The dipole moment μ_z of the methylperoxy radical from density matrices under an energy cap

The methylperoxy radical, CH₃O₂, has the SMILES CO[O], whose order numbers its heavy atoms. The conformer taken has these (x, y, z) in Å and their images under x → −x: C1 (0, 0.01, 0.44), O2 (0, 0.64, −0.87), O3 (0, −0.28, −1.82), H on C1 (0.90, −0.60, 0.55), H on C1 (0, 0.84, 1.16). Ĥ is the Coulomb Hamiltonian of 7 electrons (18 more are frozen) in 8 orbitals: 9a′² 2a″² 10a′² 3a″¹ of Hartree–Fock (ROHF) in cc-pVDZ, and the lowest 4 of the 5 virtual combinations closest to the STO-3G space. Its rounded integrals define a finite-basis problem, not the continuum one. Energies are in mEh, with totals counted from E(ROHF) = −189.211 Eh. The spin-averaged Fock levels are 9a′ −558 (36% on H), 2a″ −531 (39% on O2), 10a′ −476 (61% on O3), 3a″ −199 (88% on O3), 11a′ 438 (37% on O2), 12a′ 509 (41% on C1), 4a″ 619 (52% on H) and 13a′ 628. Percentages are uncertified weights of orbitals on atoms (all H together) and, below, of vectors in excitations i → a of the ROHF determinant (only the largest are listed).

ψ is the lowest of 1170 ²A″ states (in Cs), and A is the dipole moment μ_z, Σqz over all charges q, about the centre of nuclear charge (in D). Operators are projected on these states. Enclose ⟨A⟩ in ψ by semidefinite programs over the 583 elements of the spin-averaged one- and two-electron density matrices, given the electron number N, the spin S and an upper bound U on the energy. Only the mean of S² is imposed, which is weaker than working in the state of largest S_z. Bounds are rounded outwards. Widths are taken from the printed bounds; other table entries, intermediate steps and diagnostics use unrounded values.

The one-electron matrix of A has the rounded eigenvalues −6.99, −5.65, −3.9, −3.06, −2.64, 3.32, 3.83, 5.21, and the frozen electrons add 3.47. Filling the unrounded ones from either end with 4 up spins and 3 down spins gives A₋ = −32.7 ≤ A ≤ A₊ = 25.6. Shell by shell, ROHF gives 3.465 (frozen electrons) − 2×3.685 (9a′) − 2×2.561 (2a″) + 2×3.207 (10a′) + 4.970 (3a″) ≈ 2.36. Every state has ⟨O†O⟩ ≥ 0 for O ~ aa (D), a†a† (Q) and a†a (G), and ⟨O†O + OO†⟩ ≥ 0 for aaa (T1) and a†aa (T2). For O ~ a†a that keep its spin and spatial symmetry, the eigenstate ψ also obeys 13 Brillouin equations ⟨[Ĥ, O]⟩ = 0 (B) and, being the lowest, stability, ⟨[O†, [Ĥ, O]]⟩ ≥ 0 (St). So ⟨A⟩ lies between the extremes of A over all density matrices that pass these tests and have ⟨Ĥ⟩ ≤ U; no gap is needed. With U = −16.43, from full CI, verified dual solutions give these intervals, whose widths are in units of 0.0244, the distance from ROHF's 2.3585 to the uncertified true 2.3829:
conditions | largest block | seconds | energy ≥ | ⟨A⟩ | width
D and occupations ≤ 2 | 21 | 0.32 | −1989 | [−12.5, 18.5] | 1300
DQ | 21 | 0.37 | −539 | [−6.2, 7.8] | 570
DQG | 34 | 0.87 | −25.0 | [1.4, 3.4] | 82
DQG + B | 34 | 0.83 | −25.0 | [2.11, 2.75] | 26
DQG + T1 + T2 | 260 | 28 | −17.36 | [2.08, 2.69] | 25
DQG + T1 + T2 + B | 260 | 27 | −17.36 | [2.30, 2.46] | 6.6

B removes 68% of the DQG width. It cannot raise the energy bound, since the relaxed set is closed under orbital rotations. T1 and T2 take the distance from that bound to U from 8.57 to 0.93, for which a square-root law predicts a width of 2×√(0.93/8.57) ≈ 0.66; it is 0.61. Keeping occupations between 0 and 2, DQG + B gives [2.0, 3.2] without D, [2.0, 3.7] without Q and [−5.5, 7.0] without G.

On states of this N and S, with the squares O†O sorted by O's spin, the DQG certificates read, with rounded multipliers, A − 1.4 ⪰ 0.0552(U − Ĥ) + squares, whose mean in ψ includes 62% from singlet G, 19% from triplet G and 9.8% from singlet D; and 3.4 − A ⪰ 0.0578(U − Ĥ) + squares, whose mean in ψ includes 63% from singlet G, 18% from triplet G and 7.7% from singlet D. DQG's extreme one-electron density matrices (uncertified) differ most in:
element | of A | at the minimum | in ψ | at the maximum
10a′–12a′ | 1.36 | −0.090 | −0.003 | 0.059
2a″–3a″ | 1.32 | −0.022 | 0.012 | 0.107
9a′–12a′ | 1.4 | −0.050 | 0.003 | 0.059
9a′–11a′ | 1.28 | −0.042 | 0.004 | 0.056
The minimum has |⟨[Ĥ, O]⟩| = 120 for the rotation of 10a′ into 12a′, and a violated doublet T2 condition, led by a†(13a′) a(13a′) a(9a′). The maximum has |⟨[Ĥ, O]⟩| = 100 for the rotation of 9a′ into 12a′, and a violated doublet T2 condition, led by a†(3a″) a(3a″) a(9a′).

Looser caps give these intervals, beside the extremes over genuine states under the same cap:
cap U | all ²A″ states (uncertified) | DQG | DQG + B | DQG + B + St
none | – | [−32.7, 25.6] | [−31.2, 22.8] | [−15.2, 12.3]
0 (ROHF) | [1.1, 3.7] | [0.7, 4.1] | [1.8, 3.1] | [1.8, 3.1]
−16.1 (CISD) | [2.20, 2.56] | [1.4, 3.4] | [2.10, 2.75] | [2.10, 2.75]
−16.43 (full CI) | [2.349, 2.417] | [1.4, 3.4] | [2.11, 2.75] | [2.11, 2.75]

Under the ROHF cap, DQG + B gives a narrower interval than perfect knowledge of which density matrices belong to states would. With no cap, B and St leave 47% of DQG's interval, and B alone 93%. Every interval contains the ROHF value, 2.358, so the direction of the correlation shift is not decided. ⟨A⟩ is positive, as DQG is the first to prove.